The best order of 7 unequal inverse-square repellers on a ring

7 classical particles move on a circle of radius 1: 1 of kind A (charge q = 1), 3 of kind B (charge q = 2) and 3 of kind C (charge q = 9). A pair at chord distance r adds qq′/r². Find the order in the ground state, and enclose its energy E₀.

Bounds, including the cost of other orders, are rounded outwards (lower ones down, upper ones up), and the closest rival's energy down and its slack up. Percentages come from the printed bounds.

Clusters first. Each pair is best off diametrically opposite, which gives AB 3 × 0.5, AC 3 × 2.25, BB 3 × 1, BC 9 × 4.5, CC 3 × 20.25. So E₀ ≥ 112.5. The sum of a triple's three such pair energies has the minimum (certified as below) ABB 2.618 (×3), ABC 8.770 (×9), ACC 28.540 (×3), BBB 4.000 (×1), BBC 12.541 (×9), BCC 36.000 (×9), CCC 81.000 (×1). Each pair lies in 5 triples, and dividing the total by 5 gives E₀ ≥ 138.85. The 35 clusters of 4, divided by 10, give 164.18. The 21 clusters of 5, divided by 10, give 190.24.

In a fixed cyclic order a pair's angle θ stays between 0 and 2π, and with r = 2 sin(θ/2) its energy has a second derivative of at least (1/8)qq′. Under shifts δ with Σqδ = 0, the pairs' Taylor terms ½ × (1/8)qq′(δ − δ′)² add up to (17/8)Σqδ², as Σq = 34. So trial angles with net torques G (per radian) bound their whole order by E ≥ E_trial − Σ (2/17)G²/q. Take ACBBCBC at 0, 50.2, 105.3, 141, 196.1, 252.8, 309.7 degrees. For each later particle, a row gives the distance, the pair energy and the torque on that particle, each calculated from the angles.
A₁ | 0.848, 12.5038, 26.693 | 1.59, 0.7912, 0.604 | 1.885, 0.5627, 0.199 | 1.98, 2.295, −0.325 | 1.61, 0.7718, −0.569 | 0.85, 12.4574, −26.533
C₂ | 0.925, 21.0352, 40.322 | 1.424, 8.8761, 8.753 | 1.912, 22.1546, 6.794 | 1.961, 4.6797, −0.935 | 1.538, 34.2571, −28.491
B₃ | 0.613, 10.643, 33.05 | 1.424, 8.8761, 8.753 | 1.92, 1.085, 0.316 | 1.955, 4.7104, −1.018
B₄ | 0.925, 21.0352, 40.322 | 1.656, 1.4584, 0.987 | 1.99, 4.544, 0.45
C₅ | 0.95, 19.9567, 36.986 | 1.674, 28.9214, 18.926
B₆ | 0.953, 19.8282, 36.595
particle | G | slack
A₁ | −0.069 | 0.00056
C₂ | 0.25 | 0.00082
B₃ | −0.175 | 0.0018
B₄ | 0.243 | 0.0035
C₅ | −0.368 | 0.0018
B₆ | 0.19 | 0.0021
C₇ | −0.071 | 6.6×10⁻⁵
The rows' pair energies sum to 29.3819 + 91.0027 + 25.3145 + 27.0376 + 48.8781 + 19.8282. The minimum for ACBBCBC is therefore in [241.432, 241.443].

trial for ACBBCBC | lower | upper | gap/E₀
equal spacing | 95 | 249 | 64%
equilibrium rounded to 5° | 234.6 | 241.8 | 3.0%
equilibrium rounded to 1° | 241.30 | 241.46 | 0.066%
equilibrium rounded to 0.1° | 241.432 | 241.443 | 0.0046%
Measured from the final upper bound, the cluster bounds leave 53%, 42%, 32% and 21%.

The closest rival, ABCBCBC, taken at 0, 30.3, 85.4, 142.1, 199, 255.8, 312.5, has the torques 0.007, −0.087, −0.166, 0.258, −0.19, −0.002, 0.18, so it can't go below its energy less its slack, 241.4806 − 0.0057 = 241.4749. Certifying all 10 orders (up to rotation and reflection) at their equilibria, in interval arithmetic, took 0.01 s.
rank | order | spacings, each to the nearest degree | E, at least
1 | ACBBCBC | 50, 55, 36, 55, 57, 57, 50 | 241.44256
2 | ABCBCBC | 30, 55, 57, 57, 57, 57, 47 | 241.4803
3 | ABCBBCC | 30, 55, 55, 36, 55, 82, 47 | 243.85
4 | ABCCBBC | 30, 55, 82, 55, 36, 55, 47 | 243.88
5 | ABBCBCC | 29, 35, 54, 57, 57, 82, 47 | 244.66
6 | ABBCCBC | 29, 35, 54, 82, 57, 56, 46 | 244.68
7 | ACBBBCC | 50, 54, 35, 35, 54, 82, 50 | 244.74
8 | ABCBCCB | 29, 54, 56, 57, 82, 54, 29 | 245.39
9 | ABBBCCC | 29, 33, 34, 54, 82, 82, 46 | 248.42
10 | ABBCCCB | 28, 34, 54, 82, 82, 53, 28 | 249.31
The first equilibrium's energy is at most 241.44257. So 241.44256 ≤ E₀ ≤ 241.44257, and the ground state is ACBBCBC. Any inequivalent order costs at least 0.037 more, about 0.015% of E₀.